Density-matrix conditions for a 12-site piece of the triangular lattice in the Hubbard model

The sites, with one orbital each, lie on a triangular grid:

 1   2
   3   4   5   6
         7   8   9  10
          11      12

The 19 nearest-neighbour bonds are 1–2–3–4–5–6, 7–8–9–10, 1–3, 2–4, 4–7, 5–7, 5–8, 6–8, 6–9, 7–11, 8–11, 9–12 and 10–12. The Hamiltonian is H = −t Σ hᵢⱼ + Σ εᵢnᵢ + U Σ nᵢ↑nᵢ↓, where hᵢⱼ = Σσ (c†ᵢσ cⱼσ + h.c.) hops along a bond. Here t = 1 and U = 8, so energies are in units of t. The site energy εᵢ is 3 on site 7, and 0 elsewhere.

We bound E₀, the lowest energy of this finite lattice model with 13 electrons and any spin, by minimizing ⟨H⟩ under conditions that every two-electron density matrix obeys. The dual solutions are verified in interval arithmetic.

Bounds are rounded outwards (lower ones down, upper ones up). Gaps, gains and their percentages come from the printed numbers.

The one-electron levels are −3.306, −2.579, −1.776, −0.513, −0.372, 0.693, 1 (twice), 1.312, 1.590, 2.131 and 3.821, so 13 free electrons leave an open shell, with one in the two orbitals at 1. The best determinant found, with Sᶻ = 3/2, gives E₀ ≤ 5.749 and a Lanczos vector of spin 1/2 over 731,808 determinants gives E₀ ≤ 4.436, a correlation energy of 1.313.

Averaged over spin rotations and the four permutations of the sites that preserve H, the one- and two-electron density matrices have 2967 distinct entries, which fix ⟨H⟩ and are tied by ⟨Σnᵢ⟩ = 13 and ⟨c†c(Σnᵢ − 13)⟩ = 0. Condition D asks for ⟨A†A⟩ ≥ 0 for every combination A of products cc, which gives blocks of 78 singlet and 66 triplet pairs. Alone, it lets all 78 electron pairs take the ground state of two electrons with the one-body terms divided by 12. That energy is at least −0.4996 for a singlet and −0.4904 for a triplet, so E₀ ≥ 78×(−0.4996) = −38.9688. This puts 10.47 electrons in one orbital.

Q does the same for c†c†, and G for c†c less a constant, with 144 charge and 144 spin operators. T1 and T2 ask for ⟨A†A + AA†⟩ ≥ 0 with A made of ccc or of c†cc, in which three-electron terms cancel. Here their terms lie on at most two sites or on one of the 31 connected triples. Symmetry splits the blocks further.

conditions | largest block | seconds | E₀ ≥ | gap/correlation energy
DQ | 57 | 7.7 | −0.833 | 401%
DG | 102 | 12 | 1.149 | 250%
DQG | 102 | 11 | 2.458 | 151%
DQG + T1 | 141 | 18 | 2.970 | 112%
DQG + T2 terms within a bond | 102 | 14 | 2.694 | 133%
DQG + T2 terms on any two sites | 286 | 22 | 3.068 | 104%
DQG + T1 + T2 | 433 | 61 | 3.514 | 70%

The optima found violate the missing conditions by these lowest eigenvalues, for A with a unit vector of coefficients over distinct products of spin orbitals.

optimum | Q (singlet, triplet) | G (charge, spin) | T1 (spin ½, 3/2) | T2 (spin ½, 3/2)
D | −5.3, −5.3 | −25, −58 | −4.3, −3.3 | −30, −30
DQ | imposed | −0.62, −0.84 | −0.14, −0.084 | −0.79, −0.81
DG | −0.13, −0.044 | imposed | −0.11, −0.034 | −0.18, −0.096
DQG | imposed | imposed | −0.10, −0.021 | −0.11, −0.080
DQG + T1 | imposed | imposed | imposed | −0.054, −0.065

A most violated T2 operator at the DQG optimum has 1%, 71% and 28% of its weight on one, two and three sites. Of the 1.056 that T1 and T2 gain together, T1 alone brings 48% and T2 within bonds 22%. Taking one block out of DQG lowers its unrounded bound by 1.224 for Q's singlets, 0.546 for G's spin block, 0.222 for D's singlets, 0.083 for G's charge block and 0.029 for Q's triplets, and by under 0.001 for D's triplets. Some of the uncertified optimal moments compare with the symmetry-averaged trial state's as follows.

moment | DQ | DQG | all five | trial state
⟨n₁⟩ | 1.096 | 1.083 | 1.066 | 1.002
⟨n₂⟩ | 1.091 | 1.101 | 1.086 | 1.063
⟨n₄⟩ | 1.124 | 1.123 | 1.131 | 1.108
⟨n₅⟩ | 1.115 | 1.105 | 1.124 | 1.147
⟨n₆⟩ | 1.098 | 1.101 | 1.116 | 1.160
⟨n₁↑n₁↓⟩ | 0.102 | 0.096 | 0.090 | 0.037
⟨n₂↑n₂↓⟩ | 0.098 | 0.117 | 0.109 | 0.086
⟨n₄↑n₄↓⟩ | 0.133 | 0.149 | 0.170 | 0.154
⟨n₅↑n₅↓⟩ | 0.125 | 0.127 | 0.153 | 0.173
⟨n₆↑n₆↓⟩ | 0.108 | 0.119 | 0.140 | 0.187
⟨h₁₂⟩ | 0.772 | 0.606 | 0.581 | 0.575
⟨h₂₃⟩ | 0.491 | 0.436 | 0.329 | 0.125
⟨h₂₄⟩ | 0.660 | 0.585 | 0.601 | 0.626
⟨h₄₅⟩ | 0.654 | 0.592 | 0.631 | 0.390
⟨h₄₇⟩ | 0.730 | 0.641 | 0.669 | 0.613
⟨S₁·S₂⟩ | −0.494 | −0.243 | −0.280 | −0.433
⟨S₂·S₃⟩ | −0.141 | −0.019 | 0.052 | 0.197
⟨S₂·S₄⟩ | −0.314 | −0.155 | −0.200 | −0.312
⟨S₄·S₅⟩ | −0.277 | −0.132 | −0.130 | 0.041
natural occupation 6 | 1.224 | 1.043 | 0.957 | 1.000
natural occupation 7 | 0.845 | 0.883 | 0.922 | 1.000
natural occupation 8 | 0.608 | 0.772 | 0.821 | 0.985

As the electron number N varies, the first three rungs give these lower bounds.

N | best determinant | trial spin | E₀ ≤ | DQ | DG | DQG | last gap/correlation energy
9 | −7.443 | 1/2 | −9.859 | −14.121 | −11.326 | −11.059 | 50%
10 | −5.927 | 0 | −7.835 | −12.980 | −9.693 | −9.470 | 86%
11 | −4.262 | 1/2 | −5.538 | −10.925 | −7.165 | −7.010 | 115%
12 | −0.575 | 0 | −1.761 | −7.186 | −3.523 | −3.215 | 123%
13 | 5.749 | 1/2 | 4.436 | −0.833 | 1.149 | 2.458 | 151%
14 | 12.242 | 0 | 10.946 | 6.857 | 6.635 | 9.370 | 122%
15 | 18.934 | 1/2 | 18.031 | 15.146 | 12.879 | 16.999 | 114%